How low can the lattice energy of rigid-ion LaWN₃ be, over all crystal structures?

Ions are modelled as classical hard spheres with central point charges: La³⁺ of radius 1.15 Å, W⁶⁺ of radius 0.6 Å and N³⁻ of radius 1.45 Å. Two ions that don't overlap have the energy Z_i Z_j/r, with r in Å, so the unit is e²/(4πε₀ Å), about 14.4 eV. The radii only define a model, which needn't reproduce a real compound. Bound E₀, the infimum of the Ewald energy per formula unit over all periodic arrangements with the composition LaWN₃, at any density and with any cell.

Bounds are rounded outwards (lower ones down, upper ones up), and the separate crystals' energies up. Gaps come from the printed bounds, as does the final percentage saved, which is rounded up.

Onsager spreads each charge over its ion's surface. By Newton's theorem no pair energy changes, and the total with the self-energies Z²/(2R) is a nonnegative field energy. So E₀ ≥ −(9/1.15 + 36/0.6 + 27/1.45)/2 ≈ −(7.8261 + 60 + 18.6207)/2 ≥ −43.3. Shells of like sign may overlap, since that only lowers their repulsion. So the cations' shells can grow by δ if the anions' shrink by δ. The best δ solves 9/(1.15 + δ)² + 36/(0.6 + δ)² = 27/(1.45 − δ)², and δ = 0.53 gives E₀ ≥ −(9/1.68 + 36/1.13 + 27/0.92)/2 ≈ −(5.3571 + 31.8584 + 29.3478)/2 ≥ −33.29.

The contact distances are La–La 2.3, La–W 1.75, La–N 2.6, W–W 1.2, W–N 2.05, N–N 2.9, and the radius ratios are 0.79 and 0.41. Each structure type (or its antitype) below has its free parameters tuned within a range and is shrunk until ions touch. Only the nearest shells are listed.
type | N around La | N around W | touching, to 0.5% | volume (Å³) | E, at most
tilted perovskite (c/a = 2.48) | 3 at 2.60, 6 at 2.90 | 6 at 2.05, 6 at 4.37 | La–N, W–N, N–N | 67.3 | −27.29
cubic perovskite | 12 at 2.90, 24 at 5.02 | 6 at 2.05, 24 at 4.59 | W–N, N–N | 69.0 | −27.16
ilmenite (c/a = 3.5) | 6 at 2.60, 3 at 3.76 | 3 at 2.05, 3 at 2.18 | La–N, W–N, N–N | 76.7 | −26.16
BaNiO₃ (c/a = 0.8) | 12 at 2.96–2.98, 15 at 5.11–5.12 | 6 at 2.05, 6 at 3.93 | W–N, N–N | 73.1 | −25.19
The first is R-3c (hexagonal axes) with a = 5.728 and c/a = 2.48, La at (0, 0, 1/4), W at (0, 0, 0), N at (0.454, 0, 1/4). Separate crystals, LaN (CsCl type, −6.10) + WN₂ (rutile type, −20.88), give −26.98.
The tilted perovskite type lies 6 above the better smearing bound. No shells overlap in it, so all of that is field energy.

More generally, replace each pair energy by a smooth h_ij(r) that is no larger beyond contact. If the matrix of Fourier transforms ĥ_ij(k) is positive semidefinite, the sum of h over all pairs and self-pairs is a sum of squares over k, so E₀ ≥ −[h_LaLa(0) + h_WW(0) + 3h_NN(0)]/2. A semidefinite program takes h_ij as a Gaussian-smoothed pair energy plus a polynomial in r² times a Gaussian, and interval arithmetic verifies it. Its dual is the relaxed optimum, a set of neighbour shells (uncertified, and counted only above 0.02 neighbours) that no crystal need have. Gaps are relative to the best lattice energy found.
method | N touching La | N touching W | h_LaLa(0), h_WW(0), h_NN(0) | lower bound | gap | seconds (per Gaussian width)
ionic radii | – | – | 7.826, 60.000, 6.207 | −43.3 | 59% | –
shifted radii | – | – | 5.357, 31.858, 9.783 | −33.29 | 22% | –
degree 3 | 3.79 | 9.23 | 4.491, 24.262, 9.966 | −29.33 | 7.5% | 1.0
degree 7 | 3.46 | 8.24 | 4.362, 23.829, 9.614 | −28.52 | 4.5% | 1.5
degree 15 | 3.62 | 8.07 | 4.356, 23.838, 9.564 | −28.45 | 4.3% | 2.9
degree 23 | 3.62 | 8.07 | 4.3548, 23.8366, 9.5626 | −28.44 | 4.2% | 3.8
So −28.44 ≤ E₀ ≤ −27.29.

nearest shells | relaxed optimum | tilted perovskite type
La around La | 1.35 at 7.71 | 6 at 4.07, 12 at 5.73–5.78
W around La | 4.91 at 3.88, 8.73 at 6.13 | 8 at 3.51–3.55, 24 at 6.72–6.78
N around La | 3.62 at 2.60, 6.05 at 4.30 | 3 at 2.60, 6 at 2.90
W around W | 10.9 at 3.34, 1.23 at 4.07 | 6 at 4.07, 12 at 5.73–5.78
N around W | 8.07 at 2.05, 16.8 at 3.71 | 6 at 2.05, 6 at 4.37
N around N | 12.2 at 2.90, 10.4 at 4.36 | 8 at 2.90, 2 at 3.72
Without the hard cores between like charges, the bound falls to −29.76, and the optimum has N–N pairs at 2.44.

So forming LaWN₃ from the separate crystals above can save at most 5.5% of their lattice energy.